The saturation field of the Hubbard model on the honeycomb lattice

Spin-½ electrons move on an infinite two-dimensional lattice with sites A and B in each cell. Each cell's bonds, with the far end's cell offset in brackets, are A–B, B–A(1,0), B–A(0,1). Each site has three bonds.

  H = −Σ_bonds t T_ij + Σ_sites (U/2) q_i²,

with T_ij = Σ_σ (c†_iσ c_jσ + h.c.) and q_i = n_i − 1. Here t = 1 and U = 4. There is n = 1 electron per site. A field adds −ω times the total Sᶻ. What is the least ω = ω_c at which the state with all spins up is a ground state?

Bounds are rounded outwards (lower ones down, upper ones up), and Lanczos's values of Δ up. Percentages come from the printed bounds.

A lower bound on ω_c. The polarized state cannot hop, and is an eigenstate of H with energy 0 per site. If one flipped spin changes H by Δ, a dilute gas of them wins for ω < −Δ. Apply S⁻_A − S⁻_B, summed over the cells R with phase exp(ik·R) at k = (0, 0). Lanczos's recursion from this state has the diagonal elements 0, 4, 4, 4, 4 and squared couplings 12, 8, 12, 20/3. Two vectors give Δ = 2 − √(4 + 12) ≤ −2.0000, and further ones −2.3548, −2.5056 and −2.5447.
A larger basis has every configuration, up to translation, that H reaches in a few steps from a flip within one site. With 128 of them, the lowest Δ is about −2.572 at k = (0, 0), −2.279 at (0, π/2), −1.756 at (0, π), −2.187 at (π/3, −π/3), −1.387 at (2π/3, −2π/3), −2.077 at (2π/3, 2π/3) and −1.786 at (π, π/2). At k = (0, 0) the proved bounds are:
steps | configurations | ω_c is at least
1 | 8 | 2.0000
2 | 20 | 2.3548
3 | 38 | 2.5056
4 | 62 | 2.5474
6 | 128 | 2.5719
9 | 272 | 2.5759
12 | 470 | 2.5761
The flip can also fall apart. A hole at k = (0, 0) changes H by at most −1.0000, and a distant down electron at k = (0, 0) by at most −1.0000, so ω_c ≥ 2, which is no better.

An upper bound. Spread the terms of one cell of H − ωSᶻ over equivalent places in a cluster operator h. The whole is then a positive sum of symmetric copies of h, so if all spins up is lowest in each, it is an exact ground state. The table has the least ω for which this was proved, with each type of term's total shared equally and with the shares optimized. All sites are equivalent. Sites are named by position, so B10 is site B of cell (1,0).
row | sites | bonds | equal weights | optimized | excess over 2.5761 | seconds
(a) | A00 B00 | 1 | 4.325 | 4.325 | 68% | <0.1
(b) | A00 B00 A01 | 2 | 4.295 | 3.773 | 46% | <0.1
(c) | A00 B00 A01 A10 | 3 | 4.681 | 3.465 | 35% | <0.1
(d) | A01 B01 A10 B10 A11 | 4 | 4.055 | 3.381 | 31% | 0.2
(e) | A00 B00 A01 B01 A10 | 4 | 4.526 | 3.305 | 28% | 0.2
(f) | B00 A01 B01 A10 B10 A11 | 6 | 3.306 | 3.306 | 28% | 0.4
(g) | A01 B01 A02 B10 A11 B11 | 5 | 4.671 | 3.184 | 24% | 0.3
(h) | A00 B00 A01 B01 A10 B10 A11 | 7 | 3.579 | 3.157 | 23% | 2
(i) | A01 B01 A02 B02 B10 A11 B11 | 6 | 4.584 | 3.108 | 21% | 2

Row (a), with sites numbered from 1 as listed, has bonds 12. At ω = 4.33, take
  h = −3 T_12 + 4(q_1² + q_2²)/2 − 8.66(Sᶻ_1 + Sᶻ_2)/2.
All spins up has −4.33. With Sᶻ lower by ½, 1, 3/2, … the lowest levels exceed that by about 1.17, 0.005, 5.50, 8.66. So ω_c ≤ 4.33. The table's 4.325 has a separate certificate, not shown, with less rounded coefficients.

Row (b) has bonds 12 23. At ω = 3.78, take
  h = −3(T_12 + T_23)/2 + 1.114(q_1² + q_3²)/2 + 2.886 q_2² − 3.783(Sᶻ_1 + Sᶻ_3)/2 − 3.777 Sᶻ_2.
All spins up has −3.78. The levels exceed that by about 0.46, 0.005, 1.19, 1.74, 5.63, 7.56. So ω_c ≤ 3.78. The table's 3.773 has a separate certificate.

Row (e) has bonds 12 23 25 34. At ω = 3.31, take
  h = −1.607(T_12 + T_25)/2 − 1.118 T_23 − 0.275 T_34 + 0.768(q_1² + q_5²)/2 + 2.375 q_2² + 0.948 q_3² − 0.091 q_4² − 1.757(Sᶻ_1 + Sᶻ_5)/2 − 2.996 Sᶻ_2 − 1.554 Sᶻ_3 − 0.313 Sᶻ_4.
All spins up has −3.31. The levels exceed that by about 0.001, 0.002, 0.08, 0.27, 0.87, 1.06, 1.91, 2.31, 5.41, 6.62. So ω_c ≤ 3.31. The table's 3.305 has a separate certificate.

Row (g) has bonds 12 23 25 45 56. At ω = 3.19, take
  h = −1.884(T_12 + T_23 + T_45 + T_56)/4 − 1.116 T_25 + 0.71(q_1² + q_3² + q_4² + q_6²)/4 + 3.29(q_2² + q_5²)/2 − 1.981(Sᶻ_1 + Sᶻ_3 + Sᶻ_4 + Sᶻ_6)/4 − 4.399(Sᶻ_2 + Sᶻ_5)/2.
All spins up has −3.19. The levels exceed that by about 0.13, 0.002, 0.23, 0.28, 0.61, 0.70, 1.03, 1.13, 2.26, 2.74, 5.35, 6.38. So ω_c ≤ 3.19. The table's 3.184 has a separate certificate.

Row (i) is best, and equal weights reach only 3.306. Result: 2.5761 ≤ ω_c ≤ 3.108. So no larger complex can lie more than 0.5319 per flip below the best of the trial states. The upper bound comes from row (i), by a separate certificate that is not shown.